Binary alloy on the bcc lattice, with V₁, V₂ and Y

The infinite bcc lattice consists of the integer points (x, y, z) with all three coordinates even or all odd, with metric R² = x² + y² + z². Each site has an occupation n = 0 or 1, and H = Σ V nᵢnⱼ + Σ Y nᵢnⱼnₖnₗ, counting each pair once, with couplings labelled by symmetry class. A solute atom has n = 1, and a host atom n = 0. Y acts on every image of the tetrahedron (0,0,0), (2,0,0), (1,−1,1), (1,1,1) (6 per site).

class | R² | example | pairs per site
1 | 3 | (0,0,0) to (1,1,1) | 4
2 | 4 | (0,0,0) to (2,0,0) | 3

Bound the least energy per site E₀ at each concentration θ from 0 to 1, for (V₁, V₂, Y) = (10, 8, −1), (6, 1, 1), (8, 3, −2), (4, −1, 1), (−3, 2, 1), (10, 8, −5), (−3, 1, 1) and (6, −6, 1).

With spatial averages θ = ⟨n⟩, P = ⟨nᵢnⱼ⟩ and U = ⟨nᵢnⱼnₖnₗ⟩, the energy per site is E = 4V₁P₁ + 3V₂P₂ + 6YU. An inequality that holds in every state of a small cluster can be averaged over all the cluster's symmetry images. That makes it a linear constraint on these moments in any configuration, periodic or not. Below, a, b, c, … are the values on a cluster's sites, in order, and brackets give the classes of their pairs. Coexisting domains of two structures attain the chord between their points (θ, E). Kanamori's method proves a chord to be E₀ by writing E minus the chord as a sum of nonnegative terms.

For (10, 8, −1), E = 40P₁ + 24P₂ − 6U. A search of periodic cells suggests these structures, with moments (θ, P₁, P₂, U):
I: the pure host; (0, 0, 0, 0); E = 0
II: solute atoms only where x + y + z ≡ 0 mod 4 (4-site cell, D0₃ order); (1/4, 0, 0, 0); E = 0
III: solute atoms only where x + y + z ≡ 0, 1 mod 4 (4-site cell, B32 order); (1/2, 1/4, 0, 0); E = 10
IV: host atoms only where x + y + z ≡ 0 mod 4 (4-site cell, D0₃ order); (3/4, 1/2, 1/2, 0); E = 32
V: the pure solute; (1, 1, 1, 1); E = 58

On the tetrahedron a (0,0,0), b (2,0,0), c (1,−1,1), d (1,1,1), add these lines, whose means follow the arrows:
  ac + ad + bc + bd → 4P₁
  −4abcd → −4U
Over 2⁴ states the least sum is 0, so L₁ = P₁ − U ≥ 0.
Chord I–II is exact, as E = 6L₁ + 34P₁ + 24P₂ ≥ 0.
On the sites of L₁, add:
  −(a + b + c + d) → −4θ
  ac + ad + bc + bd → 4P₁
  ab + cd → 2P₂
  −3abcd → −3U
Over 2⁴ states the least sum is −1, so L₂ = 1 − 4θ + 4P₁ + 2P₂ − 3U ≥ 0.
Chord II–III is exact, as E − (40θ − 10) = 10L₂ + 4P₂ + 24U ≥ 0.
On (0,0,0), (2,0,0) [in class 2], L₃ = ⟨(1−a)(1−b)⟩ = 1 − 2θ + P₂ ≥ 0.
On the tetrahedron a (0,0,0), b (2,0,0), c (1,−1,1), d (1,1,1) [ac, ad, bc, bd in class 1; ab, cd in 2; abcd in U], L₄ = ⟨a(1−b)(1−c)(1−d) + (1−a)(1−c)(1−d) + (1−a)(1−b)(1−d) + (1−a)(1−b)(1−c)⟩ = 3 − 8θ + 4P₁ + 2P₂ − U ≥ 0.
Chord III–IV is exact, as E − (88θ − 34) = 4L₃ + 10L₄ + 4U ≥ 0.
On (0,0,0), (1,1,1) [in class 1], L₅ = ⟨(1−a)(1−b)⟩ = 1 − 2θ + P₁ ≥ 0.
Chord IV–V is exact, as E − (104θ − 46) = 12L₃ + 6L₄ + 16L₅ ≥ 0.

The formation energies E − 58θ are −29/2 (II), −19 (III) and −23/2 (IV). A linear program at fixed θ also bounds E₀, starting from the range that the one-site moment leaves each term alone (Fréchet's inequalities). The table gives its bound at the θ of II, III and IV as larger clusters are admitted, and the worst gap there, relative to the 45/8 by which III beats a random arrangement with the same θ, which has E = 125/8.

θ | 1/4 | 1/2 | 3/4 | gap
each term alone (Fréchet) | −3/2 | −3 | 55/2 | 231%
plus L on ≤ 4 sites | 0 | 10 | 32 | 0

For (6, 1, 1), E = 24P₁ + 3P₂ + 6U. The candidates are:
I: θ = 0, E = 0
II: θ = 1/4, E = 0
VI: solute atoms only where x ≡ 0 mod 2 (2-site cell, B2 order); (1/2, 0, 1/2, 0); E = 3/2
IV: θ = 3/4, E = 27/2
V: θ = 1, E = 33

Chord I–II is exact, as E = 24P₁ + 3P₂ + 6U ≥ 0.
Chord II–VI is exact, as E − (6θ − 3/2) = (3/2)L₂ + 18P₁ + (21/2)U ≥ 0.
Chord VI–IV is exact, as E − (48θ − 45/2) = (3/2)L₄ + 18L₅ + (15/2)U ≥ 0.
On the sites of L₁, add:
  2(a + b + c + d) → 8θ
  −(ac + ad + bc + bd) → −4P₁
  −4(ab + cd) → −8P₂
  4abcd → 4U
Over 2⁴ states the least sum is 0, so L₆ = 2θ − P₁ − 2P₂ + U ≥ 0.
Chord IV–V is exact, as E − (78θ − 45) = 15L₃ + 30L₅ + 6L₆ ≥ 0.
The formation energies E − 33θ are −33/4 (II), −15 (VI) and −45/4 (IV).

For (8, 3, −2), E = 32P₁ + 9P₂ − 12U. The candidates are:
I: θ = 0, E = 0
II: θ = 1/4, E = 0
VI: θ = 1/2, E = 9/2
V: θ = 1, E = 29

Chord I–II is exact, as E = 12L₁ + 20P₁ + 9P₂ ≥ 0.
Chord II–VI is exact, as E − (18θ − 9/2) = (9/2)L₂ + 14P₁ + (3/2)U ≥ 0.
Chord VI–V is exact, as E − (49θ − 20) = (15/4)L₂ + (3/4)L₄ + 14L₅ ≥ 0.
The formation energies E − 29θ are −29/4 (II) and −10 (VI).

For (4, −1, 1), E = 16P₁ − 3P₂ + 6U. The candidates are:
I: θ = 0, E = 0
VI: θ = 1/2, E = −3/2
IV: θ = 3/4, E = 13/2
V: θ = 1, E = 19

Chord I–VI is exact, as E + 3θ = (3/2)L₆ + (35/2)P₁ + (9/2)U ≥ 0.
Chord VI–IV is exact, as E − (32θ − 35/2) = (35/2)L₅ + (3/2)L₆ + (9/2)U ≥ 0.
Chord IV–V is exact, as E − (50θ − 31) = 9L₃ + 22L₅ + 6L₆ ≥ 0.
The formation energies E − 19θ are −11 (VI) and −31/4 (IV).

For (−3, 2, 1), E = −12P₁ + 6P₂ + 6U. The candidates are:
I: θ = 0, E = 0
III: θ = 1/2, E = −3
IV: θ = 3/4, E = −3
V: θ = 1, E = 0

On the sites of L₁, add:
  a + b + c + d → 4θ
  −2(ac + ad + bc + bd) → −8P₁
  ab + cd → 2P₂
  2abcd → 2U
Over 2⁴ states the least sum is 0, so L₇ = 2θ − 4P₁ + P₂ + U ≥ 0.
Chord I–III is exact, as E + 6θ = 3L₇ + 3P₂ + 3U ≥ 0.
Chord III–IV is exact, as E + 3 = 3L₃ + 3L₇ + 3U ≥ 0.
Chord IV–V is exact, as E − (12θ − 12) = 12L₃ + 4L₆ + 2L₇ ≥ 0.
The formation energies E are −3 (III) and −3 (IV). At θ = 1/2 the linear program's bound, with Fréchet's inequalities always kept, drops from −3 to −6 without L₇. No other single L matters there.

For (10, 8, −5), E = 40P₁ + 24P₂ − 30U. The candidates are:
I: θ = 0, E = 0
II: θ = 1/4, E = 0
III: θ = 1/2, E = 10
V: θ = 1, E = 34

Chord I–II is exact, as E = 30L₁ + 10P₁ + 24P₂ ≥ 0.
Chord II–III is exact, as E − (40θ − 10) = 10L₂ + 4P₂ ≥ 0.
Chord III–V is exact, as E − (48θ − 14) = 10L₂ + 4L₃ ≥ 0.
The formation energies E − 34θ are −17/2 (II) and −7 (III). At θ = 1/2 the linear program's bound drops from 10 to 10/3 without L₂. No other single L matters there.

For (−3, 1, 1), E = −12P₁ + 3P₂ + 6U. The candidates are:
I: θ = 0, E = 0
IV: θ = 3/4, E = −9/2
V: θ = 1, E = −3

Chord I–IV is exact, as E + 6θ = 3L₇ + 3U ≥ 0.
Chord IV–V is exact, as E − (6θ − 9) = 9L₃ + 4L₆ + 2L₇ ≥ 0.
At θ = 3/4 the linear program's bound drops from −9/2 to −6 without L₇. No other single L matters there.

For (6, −6, 1), E = 24P₁ − 18P₂ + 6U. The candidates are:
I: θ = 0, E = 0
VI: θ = 1/2, E = −9
V: θ = 1, E = 12

Chord I–VI is exact, as E + 18θ = 3L₁ + 9L₆ + 30P₁ ≥ 0.
Chord VI–V is exact, as E − (42θ − 30) = 3L₁ + 30L₅ + 9L₆ ≥ 0.

The searches whose results were kept took 1 s.